Randomly cut springs in a harmonic rectangular lattice: the zero-point energy

Atoms of mass 1 on the infinite rectangular lattice have one displacement x each. A site has 2 horizontal bonds and 2 vertical bonds. A bond costs ½K(x_i − x_j)², with K = 4 (horizontal) and 1 (vertical). Independently, with probability 1/2, each bond is removed.
Bound the quantum ground-state energy per atom, e, with ħ = 1.

Bounds and ranges, including those in percent, are rounded outwards (lower ends down, upper ends up). Gaps and other percentages come from the printed bounds.

Let ξ = 1 or 0 be the factor on a bond's stiffness, so that ξ_k = ⟨ξᵏ⟩ = 1/2 for every k ≥ 1. With D the force-constant matrix in mass-weighted coordinates, e = ½ tr √D per atom. This is 1.491297 to 1.491357 if every ξ = 1, and 0 if every ξ = 0. It is jointly concave in the ξ's and, as a trace norm, jointly convex in their square roots. By Jensen's inequality, the uniform crystal with ξ = 1/2 gives e ≤ 1.055, and that with ξ = 1/4 = ⟨√ξ⟩² gives e ≥ 0.745. The latter is also the energy of two pure domains, up to rounding.

At most μ₀ = 1 mode per atom can have ω > 0. The moments μ_k = tr Dᵏ per atom are sums over closed walks on the springs. Staying on one has the weight K(1/m_i + 1/m_j), and stepping to another at the same atom ±K/m. Using one bond j times brings a factor ξ_j:
μ₁ = 10ξ₁ = 5
μ₂ = 68ξ₂ + 66ξ₁² = 101/2
μ₃ = 520ξ₃ + 1260ξ₁ξ₂ + 240ξ₁³ = 605
μ₄ = 4112ξ₄ + 12576ξ₁ξ₃ + 5778ξ₂² + 9348ξ₁²ξ₂ + 512ξ₁⁴ = 7845
μ₅ = 32800ξ₅ + 123600ξ₁ξ₄ + 118500ξ₂ξ₃ + 119700ξ₁²ξ₃ + 99300ξ₁ξ₂² + 39200ξ₁³ξ₂ + 3200ξ₁⁵ = 106850

Now 2e sums ω over the modes, and μ_k sums ω²ᵏ. By Hölder's inequality, e ≤ ½√(μ₀μ₁) ≤ 1.1181 and e ≥ ½√(μ₁³/μ₂) ≥ 0.7866. Polynomials that are nonnegative for ω ≥ 0 and have no odd power beyond ω, summed over the modes, do better:
(ω − 1.5)²(ω − 3.5)²(ω² + 10ω + 30.25) = ω⁶ − 34.25ω⁴ + 576.4375ω² − 1312.5ω + 833.765625 ≥ 0, so 2625e ≤ 833.765625μ₀ + 576.4375μ₁ − 34.25μ₂ + μ₃, or e ≤ 0.9872.
ω(ω − 2)²(ω − 4)²(11ω³ + 132ω² + 556ω + 864) = 11ω⁸ − 456ω⁶ + 6576ω⁴ − 47360ω² + 55296ω ≥ 0, so 110592e ≥ 47360μ₁ − 6576μ₂ + 456μ₃ − 11μ₄, or e ≥ 0.8526.

Such polynomials with n double roots need the moments up to μ_2n, and the best roots are Gauss nodes. The moments are exact, from an expansion in the fluctuations of ξ with the listed number of terms.
n | μ_2n/μ_(2n−1) | terms | e ≥ | e ≤ | gap/upper bound | seconds from n − 1 to n
2 | 13.0 | 111 | 0.865 | 0.983 | 12% | 0.003
3 | 14.1 | 819 | 0.896 | 0.957 | 6.4% | 0.006
4 | 14.8 | 5708 | 0.906 | 0.947 | 4.3% | 0.02
5 | 15.2 | 38428 | 0.9132 | 0.9407 | 2.9% | 0.2
6 | 15.5 | 253320 | 0.9160 | 0.9371 | 2.3% | 1
7 | 15.7 | 1647180 | 0.9183 | 0.9347 | 1.8% | 10
In all, 0.9183 ≤ e ≤ 0.9347.

The random mixture lies 23.1% to 25.4% above two pure domains. At other probabilities, with n = 6:
probability | μ₁ | μ₂ | e ≥ | e ≤ | excess over domains
0.1 | 9 | 114.66 | 1.3939 | 1.3978 | 3.8% to 4.2%
0.25 | 7.5 | 88.125 | 1.2365 | 1.2434 | 10.5% to 11.2%
0.75 | 2.5 | 21.125 | 0.49988 | 0.50268 | 34.0% to 34.9%
0.9 | 1 | 7.46 | 0.207785 | 0.207974 | 39.3% to 39.5%